Ground-state energy of soft matter in 5 dimensions with the dome-shaped repulsion max(0, 1 − (r/1.8)²)²

Identical classical particles lie in 5 dimensions at mean density 1, with the pair energy v(r) = max(0, 1 − (r/1.8)²)². They may coincide. Bound e₀, the infimum of the energy per particle e over all periodic configurations, with any cell and any number of particles in it.

Bounds are rounded outwards (lower ones down, upper ones up) after allowing for numerical error, which can move even a round value. Unless stated otherwise, gaps come from the printed bounds.

Poisson summation gives, for any smooth and rapidly falling radial h,
e = [ĥ(0) − h(0)]/2 + ½ Σ n (v − h)(r) + ½ Σ m ĥ(k),
where n is the mean number of partners at distance r, m ≥ 0 is the Bragg intensity at |k| > 0 (1 for each reciprocal vector of a lattice), and transforms use exp(−2πik·x). The first term is Cohn and Kumar's bound if h ≤ v and ĥ ≥ 0. Numerically v̂(0) = 12.63, and v̂ dips to −0.15 at k = 0.83, so h = v isn't allowed. The D₅* crystal has its first Bragg shell at 1.231, and putting that at the dip would take (1.231/0.83)⁵ = 7.2 particles per site.

The best trial crystal from a wider scan, and four of its rivals, with each pair on a site costing v(0) = 1. Both v and e use the unrounded r, and e covers all shells, with the tail bounded.
crystal | per site | first three r (n) on other sites | v(r) | e, at most
D₅ | 6 | 1.762 (240), 2.491 (540), 3.051 (1440) | 0.00177, 0, 0 | 2.713
D₅ | 7 | 1.817 (280), 2.569 (630), 3.147 (1680) | 0, 0, 0 | 3.001
A₅⁺³ | 7 | 1.775 (210), 2.173 (210), 2.806 (924) | 0.000786, 0, 0 | 3.083
A₅⁺³ | 6 | 1.721 (180), 2.107 (180), 2.721 (792) | 0.00742, 0, 0 | 3.169
D₅ | 5 | 1.699 (200), 2.402 (450), 2.942 (1200) | 0.0120, 0, 0 | 3.198
Thick alternating slabs of two crystals do better: D₅ with 7 per site (volume 0.89 per particle, e ≤ 3.107) and D₅ with 6 per site (volume 1.01 per particle, e ≤ 2.676). The lever rule gives them 1/12 and 11/12 of the particles, so e₀ ≤ 2.712.

A certificate of degree 3. With x = 0.5πr² and y = πk²/0.5, the transform takes x, x², x³ times e⁻ˣ to 2.5 − y, 8.75 − 7y + y², 39.375 − 47.25y + 13.5y² − y³ times 0.5^(−5/2) e⁻ʸ. So
h = (0.997 + 0.0981x + 0.115x² − 0.0347x³) e⁻ˣ has
ĥ = 0.5^(−5/2) (0.8821875 + 0.736475y − 0.35345y² + 0.0347y³) e⁻ʸ.
Interval arithmetic proves h ≤ v and ĥ ≥ 0. It's nearly tight at r = 0 (v = 1.000, h = 0.9970), r = 1.78 (v = 0.0004884, h = 0.0003865) and k = 0.94 (ĥ = 0.00032). With ĥ(0) = 4.9904 it gives e₀ ≥ 1.99.

Higher degrees, verified in the same way, with the best of five widths. Gaps are relative to the upper bound. The shells (uncertified) are the first with a weight over 0.001 in the relaxed optimum, the cheapest n, m ≥ 0 that obey Poisson's formula to that degree. No configuration need have them.
degree | x/πr² | r (n) | k (m) | lower bound | gap | seconds (for that width)
3 | 0.5 | 0 (3.87), 1.778 (294) | 0.943 (60.6) | 2.026 | 25% | 0.03
7 | 0.5 | 0 (4.44), 1.776 (272), 2.76 (1472) | 0.902 (50), 1.402 (271) | 2.318 | 15% | 0.07
15 | 0.5 | 0 (4.52), 1.775 (268), 2.699 (1113) | 0.896 (48.6), 1.363 (202) | 2.360 | 13% | 0.1
27 | 0.5 | 0 (4.52), 1.775 (268), 2.695 (1092) | 0.896 (48.6), 1.361 (198) | 2.362 | 13% | 0.1
Degree 41 gave no better verified bound. So 2.362 ≤ e₀ ≤ 2.712.

The gap, from unrounded values, shell by shell in the best trial state (within a slab, m is multiplied by its density):
crystal, per site | shell | n or m | share of gap
D₅, 7 | r = 0 | 6 | under 0.1%
D₅, 7 | r = 1.775 | 280 | under 0.1%
D₅, 7 | k = 0.797 | 11.2 | 4.3%
D₅, 7 | k = 0.891 | 36 | under 0.1%
D₅, 6 | r = 0 | 5 | under 0.1%
D₅, 6 | r = 1.765 | 240 | 3.0%
D₅, 6 | k = 0.801 | 9.9 | 36.8%
D₅, 6 | k = 0.896 | 31.7 | under 0.1%
The density difference between the slabs, which is intensity near k = 0, supplies 1.0%. Farther shells supply 54.9%.

The last h also proves e₀ ≥ 2.862ρ − 0.5 at every density ρ. If no two particles are closer than r₀, h ≤ v is only needed beyond it, and degree 41 gives e ≥ 2.433 for r₀ = 0.2, e ≥ 2.533 for r₀ = 0.3 and e ≥ 3.133 for r₀ = 0.5. So no configuration that keeps all particles 0.5 apart can reach e₀.